A one-dimensional cluster A₂B₂ with contact forces

The real line holds two bosons A of mass 2 and two bosons B of mass 9. H = Σpᵢ²/2mᵢ + Σgᵢⱼδ(xᵢ − xⱼ) over six pairs (ħ = 1), where g(AA) = −1, g(AB) = −1 and g(BB) = −1. Is A₂B₂ stable, and where is the bottom E of its spectrum?

Decimal bounds, including those on the margin of stability, are rounded outwards (lower ones down, upper ones up). Percentages come from the printed bounds.

A pair of reduced mass μ has the cusp exp(−κ|x|), with κ = −μg: κ(AA) = 1 × 1 = 1, κ(AB) = 1 × 18/11 = 18/11 and κ(BB) = 1 × 9/2 = 9/2. So A₂ is bound at −½ × 1 × 1 = −1/2, AB is bound at −½ × 18/11 × 1 = −9/11 and B₂ is bound at −½ × 9/2 × 1 = −9/4.

Hall–Post: the internal kinetic energy is the sum of the pairs' relative ones with weights (mᵢ + mⱼ)/22, and each weight divides that pair's energy. That gives E ≥ −(1/2)/(2/11) − 4 × (9/11)/(1/2) − (9/4)/(9/11) = −265/22 ≥ −12.0455.

Barta: E is at least the least Hψ/ψ of any positive ψ. The product ψ of the six cusps cancels every δ, and decays in each gap at the rate a = Σκ of the pairs spanning it. With vᵢ = −∂ᵢ ln ψ/mᵢ, the four orderings up to reflection have
ordering | a | v | Hψ/ψ = −Σ½mv² | probability, rounded to sum to 1
AABB | 47/11, 72/11, 171/22 | −47/22, −25/22, −3/22, 19/22 | −2209/484 − 625/484 − 81/968 − 3249/968 = −409/44 | 0.3802
ABAB | 47/11, 193/22, 171/22 | −47/22, −1/2, 1/2, 19/22 | −2209/484 − 9/8 − 1/4 − 3249/968 = −409/44 | 0.2837
ABBA | 47/11, 193/22, 47/11 | −47/22, −1/2, 1/2, 47/22 | −2209/484 − 9/8 − 9/8 − 2209/484 = −5507/484 | 0.2581
BAAB | 171/22, 193/22, 171/22 | −19/22, −1/2, 1/2, 19/22 | −3249/968 − 1/4 − 1/4 − 3249/968 = −3491/484 | 0.0780
The least value, in ABBA, proves E ≥ −5507/484 ≥ −11.3781. The probabilities go as 1/Πa, halved for ABBA and BAAB with no separate mirror image, and averaging with their unrounded values gives E ≤ −9.6704.

The v need not be a gradient. Squaring ∂ᵢ + mᵢvᵢ proves E ≥ −max Σ½mv² whenever the separation speeds of two neighbours, before and after their exchange, add up to at least −2g: 2 for AA, 2 for AB and 2 for BB. The optimum rounds to this, with v reversed and negated in mirror images.
ordering | v | Σ½mv²
AABB | −2.19, −1.19, −0.12, 0.88 | 9.7618
ABAB | −2.05, −0.56, 0.37, 0.94 | 9.7268
ABBA | −1.93, −0.5, 0.5, 1.93 | 9.6998
BAAB | −1.01, −0.5, 0.5, 1.01 | 9.6809
In AABB, for instance, AA has 2 × 1 = 2, AB has 1.07 + 0.93 = 2 with ABAB and BB has 2 × 1 = 2. Hence E ≥ −9.7618.

For an upper bound, let the rate in a gap depend freely on the two groups that it separates: a = 4.1 for A–AB₂, 8.1 for B–A₂B, 6.6 for A₂–B₂ and 8.9 for AB–AB.
ordering | probability | v | Σ½mv² | contacts Σga
AABB | 0.3757 | −2.05, −1.25, −1/6, 0.9 | 9.535 | −4.1 − 6.6 − 8.1 = −18.8
ABAB | 0.2786 | −2.05, −8/15, 0.4, 0.9 | 9.288 | −4.1 − 8.9 − 8.1 = −21.1
ABBA | 0.2752 | −2.05, −8/15, 8/15, 2.05 | 10.97 | −4.1 − 8.9 − 4.1 = −17.1
BAAB | 0.0705 | −0.9, −0.4, 0.4, 0.9 | 7.610 | −8.1 − 8.9 − 8.1 = −25.1
The unrounded entries give E ≤ −9.6932, and sums of 3, 8 and 24 such functions, with identical particles told apart and then symmetrized, give −9.6989, −9.7051 and −9.7069 (1.1 s).

Against E ≤ −9.7069, relative gaps are 24% for Hall–Post, 17% for Barta and 0.23% for the unrounded v, whose bound is −9.7289 (10 ms). Uncertified, the optimum's multipliers (and the trial state) give probability 0.370 (0.372) to AABB, 0.297 (0.283) to ABBA and 0.272 (0.277) to ABAB, the trial state's three likeliest orderings, while ⟨δ⟩ is 2.24 (2.20) for AA, 2.96 (2.94) for AB and 5.40 (5.44) for BB.

The same bound on the fragments gives thresholds of at least −5.0170 for A + AB₂, at least −2.8572 for B + A₂B, −11/4 for A₂ + B₂ and −18/11 for AB + AB. So A₂B₂ is stable, by at least 4.6899, or about 48% of |E|.